A moment bootstrap for the spinless t–V model on a chain with pentagons and four sites per cell at n = 1/2

Spinless fermions move on an infinite one-dimensional lattice with sites A, B, C and D in each cell. Each cell's bonds, with the far end's cell offset in brackets, are of three types:
  α: A–B, B–C
  β: A–D, D–C(1)
  γ: D–D(1)
Coordination numbers are 2 for A, B and C, and 4 for D.

  H = Σ_bonds [−t T_ij + V q_i q_j],

with T_ij = c†_i c_j + h.c. and q_i = n_i − ½. Here t = 1 and V = −0.5. There are n = 1/2 fermions per site, or 2 per cell, and e is the ground-state energy per site. Which families of operators raise the lower bound on e most?

Bounds on e are rounded outwards (lower ones down, upper ones up), and a tiny safety margin can shift even round values. Gaps and percentages come from the rounded bounds.

For any operators O_a, the matrix ⟨O_a† O_b⟩ is positive semidefinite. The expectation values (moments) of a ground state averaged over the symmetries of H obey this. So the least energy of all symmetric moments that do, and that have the given density, is a lower bound, which a sum of squares certifies. Sites are named by position, so B1 is site B of cell 1. The equations of motion
  [c(A0), H] = −[c(B0) + c(D0)] − 0.5 [q(B0) + q(D0)] c(A0),
  [c(B0), H] = −[c(A0) + c(C0)] − 0.5 [q(A0) + q(C0)] c(B0),
  [c(D1), H] = −[c(D0) + c(A1) + c(C2) + c(D2)] − 0.5 [q(D0) + q(A1) + q(C2) + q(D2)] c(D1)
suggest which O to try.

Positive density matrices on single bonds, kept throughout, give e ≥ −1.093751. At that optimum the amplitudes g = ⟨c†_i c_j⟩ around site D have Σg² = 4 × 0.500² ≈ 1.000, above Pauli's limit ⟨n⟩(1 − ⟨n⟩) = 0.500 × 0.500 ≈ 0.250. Operators are taken from windows: those of radius 0 to 4, counted in bonds, around the site D0 hold 1, 5, 13, 21 and 29 sites. Taking as O every c_i and c†_i in the largest window gives −0.675697. With windows of radius 0, 1, 2, 3 and 4 this bound is −1.093751, −0.827714, −0.676067, −0.675717 and −0.675697.

Upper bounds come from trial states. Uncorrelated sites, filled at random, have energy 0. A Hartree–Fock state with about equal densities on equivalent sites gives e ≤ −0.643238. Matrix-product states of bond dimension 16 and 40 give e ≤ −0.646237 and −0.646241. A gap is the distance from a lower bound to −0.646241, relative to the energy 0.646241 gained over the uncorrelated sites.

Each round now tries every remaining family and keeps the best. One-site operators fill the window of radius 3, and the others that of radius 2, which has 14 bonds. Here a pair i, j is a bond; a triple i, j, k is any three connected sites; l is two bonds from i. Adjoints are included. The 6-site ρ is the density matrix of the sites A0 D0 A1 B1 C1 D1. A ground state also has ⟨[H, O]⟩ = 0, which is tried for number-conserving O of low degree whose equation needs no new moments. Trials above a size limit were skipped. Each entry is the rise of the rounded lower bound, in percent of the distance 0.029456 from −0.675697 to the upper bound, and 0 stands for anything under 0.05.
family | new moments at first | round 1 | round 2 | round 3 | round 4
{n_i, c†_i c_j} | 169 | 20.4 | 2.0 | 0 | 0
c_i c_j | 33 | 0 | 0 | 0 | 0
q_i c_j | 280 | 84.9 | kept | kept | kept
c†_i c_j c_k | 1022 | 55.5 | not tried | not tried | not tried
c_i c_j c_k | 164 | 0 | 0.5 | 0 | 0
c†_i c_l | 170 | 0 | 0 | 0 | 0
c_i c_l | 101 | 0 | 0 | 0 | 0
q_i c_l | 593 | 0 | 12.4 | kept | kept
6-site ρ | 413 | 63.8 | 6.3 | 0.5 | kept
⟨[H, O]⟩ = 0 | 0 | no equations | 0.4 | 0.1 | 0.1
Once q_i c_j is in, the gain from q_i c_l grows from 0% to 12.4%. Once q_i c_j is in, the gain from c_i c_j c_k grows from 0% to 0.5%. Most of what 6-site ρ offered in round 1 is also supplied by q_i c_j. Most of what {n_i, c†_i c_j} offered in round 1 is also supplied by q_i c_j.

In the ladder each row adds to those above it. The last columns are some uncertified means at one optimum. Sums and limits use their unrounded values.
added | moments | largest matrix | seconds for this solve alone | lower bound | gap | T_ij on α | q_i q_j on α | T_ij on β | q_i q_j on β | T_ij on γ | Σg² | Pauli's limit
bonds only | 9 | 2 | <0.1 | −1.093751 | 69% | 1.000 | −0.250 | 1.000 | −0.250 | 1.000 | 1.000 | 0.250
c_i | 72 | 29 | <0.1 | −0.675697 | 4.6% | 0.662 | −0.081 | 0.538 | −0.020 | 0.371 | 0.214 | 0.249
q_i c_j | 352 | 57 | 0.2 | −0.650689 | 0.69% | 0.657 | −0.091 | 0.531 | −0.046 | 0.370 | 0.209 | 0.249
q_i c_l | 1168 | 105 | 1 | −0.647050 | 0.13% | 0.657 | −0.096 | 0.533 | −0.060 | 0.376 | 0.213 | 0.249
6-site ρ | 1445 | 105 | 2 | −0.646896 | 0.10% | 0.657 | −0.097 | 0.533 | −0.061 | 0.377 | 0.213 | 0.249
⟨[H, O]⟩ = 0 | 1445 | 105 | 2 | −0.646857 | 0.095% | 0.658 | −0.097 | 0.533 | −0.061 | 0.375 | 0.213 | 0.249

From the bound −0.646857 after round 4, leaving out c_i costs 0.017036; q_i c_j costs 0.006551; q_i c_l costs 0.001834; 6-site ρ costs 0.000152; ⟨[H, O]⟩ = 0 costs 0.000039.

Result: −0.646857 ≤ e ≤ −0.646241, a gap of 0.095%.